The best shape of cluster for the Kondo–Heisenberg model on the breathing kagome lattice at n = 1

Spin-½ electrons move on an infinite two-dimensional lattice with sites A, B and C in each cell. Each site i also has a localized spin ½, labelled i′. Each cell's bonds, with the far end's cell offset in brackets, are of two types:
  α (up triangles): A–B, A–C, B–C, with t = 1, J′ = 0.2
  β (down triangles): B–A(1,0), C–A(0,1), B–C(1,−1), with t = 0.5, J′ = 0.05
Each site has four bonds.

  H = Σ_bonds [−t T_ij + J′ S_i′·S_j′] + Σ_sites J_K S_i·S_i′,

with T_ij = Σ_σ (c†_iσ c_jσ + h.c.), n_i = n_i↑ + n_i↓ and S_i the spin at i. Here J_K = 0.5. There is n = 1 electron per site, and e is the ground-state energy per site.

Which of these clusters of five sites gives the highest lower bound on e? Sites are named by position, so B10 is site B of cell (1,0).
  (a) B01 C01 A02 C10 A11
  (b) A00 B00 C00 A01 A10
  (c) A00 B00 C00 A01 B01
  (d) A01 B01 C01 C10 A11

Bounds are rounded outwards (lower ones down, upper ones up). Gaps come from the printed numbers.

Averaging a ground state over the lattice's symmetries keeps its energy and gives equivalent terms equal means. All sites are equivalent. So if a cluster operator h has the same total coefficient, for each type of term, as one cell of H − μ Σ n_i, then 3e − 3μ = ⟨h⟩, which is at least the lowest level λ of h over all sectors of particle number and Sᶻ. Each bound has its own best μ, and a cluster's means refer to a mixture of the lowest states of h with the right density. A cell has three α bonds and three β bonds, so with the sites numbered as listed, equal weights are:
cluster | bonds | shape | weight of a bond (α, β) | of a site
(a) | α 12, β 14 15 23 45 | triangle, two dangling sites | 3, 3/4 | 3/5
(b) | α 12 13 23, β 25 34 | triangle, two dangling sites | 1, 3/2 | 3/5
(c) | α 12 13 23 45, β 34 | triangle, two dangling sites | 3/4, 3 | 3/5
(d) | α 12 13 23, β 24 25 45 | two triangles | 1, 1 | 3/5

Upper bounds come from trial states. Uncorrelated sites, filled at random so as to minimize just the on-site terms, have energy −0.375. A Fermi sea among frozen local spins (hardly any net spin) gives e ≤ −1.3607. Separate strips holding 5/6 of the bonds, in matrix-product states of bond dimension 120, give e ≤ −1.3290. A gap is the distance from a lower bound to −1.3607, relative to the energy −0.375 + 1.3607 = 0.9857 gained over the uncorrelated sites.

Each bound is at its best μ. N lists the particle numbers in one optimal mixture, with uncertified probabilities.
cluster | equal weights | optimized weights | gap | N | seconds
(a) | −2.5511 | −2.2820 | 93% | 4 (0.236), 5 (0.529), 6 (0.235) | 5
(b) | −1.8483 | −1.7320 | 38% | 5 | 2
(c) | −1.9614 | −1.7356 | 38% | 4 (0.237), 5 (0.643), 7 (0.118), others (0.002) | 8
(d) | −1.7575 | −1.5827 | 23% | 4 (0.31), 5 (0.46), 6 (0.13), 7 (0.09), others (0.01) | 4

Cluster (d) is best either way. Here a cluster with more bonds always gives the better optimized bound. Reweighting helps (a) most, by 0.2691.

The weights of (a), at μ = −0.22, round to
  h = −3 T_12 − 1.48(T_14 + T_15)/2 − 0.02 T_45 + 1.39 S_1·S_1′ + 0.11 S_2·S_2′ + 0.6 S_1′·S_2′ + 0.14(S_1′·S_4′ + S_1′·S_5′)/2 + 0.01 S_4′·S_5′ + 0.33 n_1 + 0.37 n_2 − 0.04(n_4 + n_5)/2.
With 0, 1, 2, … electrons the lowest levels are about −0.46, −3.54, −6.195, −6.195, −6.195, −6.195, −6.195, −6.191, −6.186, −2.87, 0.86. The proved minimum gives e ≥ [−6.1955 − 0.22 × 3]/3 ≥ −2.2852. A separate certificate, not shown, has less rounded coefficients, and its own minimum over all particle numbers gives −2.2820.

The weights of (b), at μ = 0.11, round to
  h = −1.7(T_12 + T_13)/2 − 1.3 T_23 − 1.5(T_25 + T_34)/2 − 0.01 S_1·S_1′ + 1.36(S_2·S_2′ + S_3·S_3′)/2 + 0.15(S_4·S_4′ + S_5·S_5′)/2 + 0.37(S_1′·S_2′ + S_1′·S_3′)/2 + 0.23 S_2′·S_3′ + 0.15(S_2′·S_5′ + S_3′·S_4′)/2 − 0.39 n_1 − 0.47(n_2 + n_3)/2 + 0.53(n_4 + n_5)/2.
The levels are about −0.22, −2.85, −5.14, −5.37, −5.527, −5.526, −5.524, −4.77, −3.98, −2.61, −0.88. The proved minimum gives e ≥ [−5.5267 + 0.11 × 3]/3 ≥ −1.7323. A separate certificate with less rounded coefficients gives −1.7320.

For (d), at μ = 0.23, h is the sum over rows of the coefficient times the average of the operators.
operators | equal share | mean at equal shares (uncertified) | optimized coefficient, rounded
T_ij on α bonds, total −3:
  T_12, T_23 | 2/3 | 1.13 | −2.64
  T_13 | 1/3 | 1.48 | −0.36
T_ij on β bonds, total −1.5:
  T_24, T_25 | 2/3 | 0.75 | −1.63
  T_45 | 1/3 | 0.76 | 0.13
S_i·S_i′, total 1.5:
  S_1·S_1′, S_3·S_3′ | 2/5 | −0.04 | 0
  S_2·S_2′ | 1/5 | −0.03 | 1.5
  S_4·S_4′, S_5·S_5′ | 2/5 | −0.31 | 0
S_i′·S_j′ on α bonds, total 0.6:
  S_1′·S_2′, S_2′·S_3′ | 2/3 | −0.0005 | 0.43
  S_1′·S_3′ | 1/3 | −0.75 | 0.17
S_i′·S_j′ on β bonds, total 0.15:
  S_2′·S_4′, S_2′·S_5′ | 2/3 | −0.49 | 0.13
  S_4′·S_5′ | 1/3 | 0.24 | 0.02
n_i, total −0.69:
  n_1, n_3 | 2/5 | 0.74 | −0.71
  n_2 | 1/5 | 0.74 | −0.23
  n_4, n_5 | 2/5 | 1.38 | 0.25
The levels are about −0.19, −3.31, −5.39, −5.442, −5.447, −5.452, −5.450, −5.445, −5.440, −4.07, −1.57. The proved minimum gives e ≥ [−5.4516 + 0.23 × 3]/3 = −1.5872. A separate certificate with less rounded coefficients gives −1.5827. Equal weights let ⟨S_1′·S_2′⟩ exceed ⟨S_1′·S_3′⟩ by 0.74, and the optimum brings both to about −0.25.

The gap 0.2220 of (d) splits among the terms of H by the difference of their uncertified means:
term | coefficient per site | mean in the bound | in the best trial state | part of the gap
T_ij on α bonds | −1 | 0.992 | 0.953 | 0.039
T_ij on β bonds | −0.5 | 0.969 | 0.734 | 0.118
S_i·S_i′ | 0.5 | −0.089 | −0.019 | 0.035
S_i′·S_j′ on α bonds | 0.2 | −0.246 | −0.125 | 0.024
S_i′·S_j′ on β bonds | 0.05 | −0.241 | −0.125 | 0.006

Two shapes can share H, each adding its own λ. Pairing (d) with (b) gains nothing at this precision. No other pair was tried.

Result: −1.5827 ≤ e ≤ −1.3607, a gap of 23%. The lower bound comes from the separate certificate for cluster (d).

With J_K and J′ tripled, the optimized bounds become (a) −2.6753, (b) −2.0265, (c) −2.0513 and (d) −1.8973, so the lead is unchanged.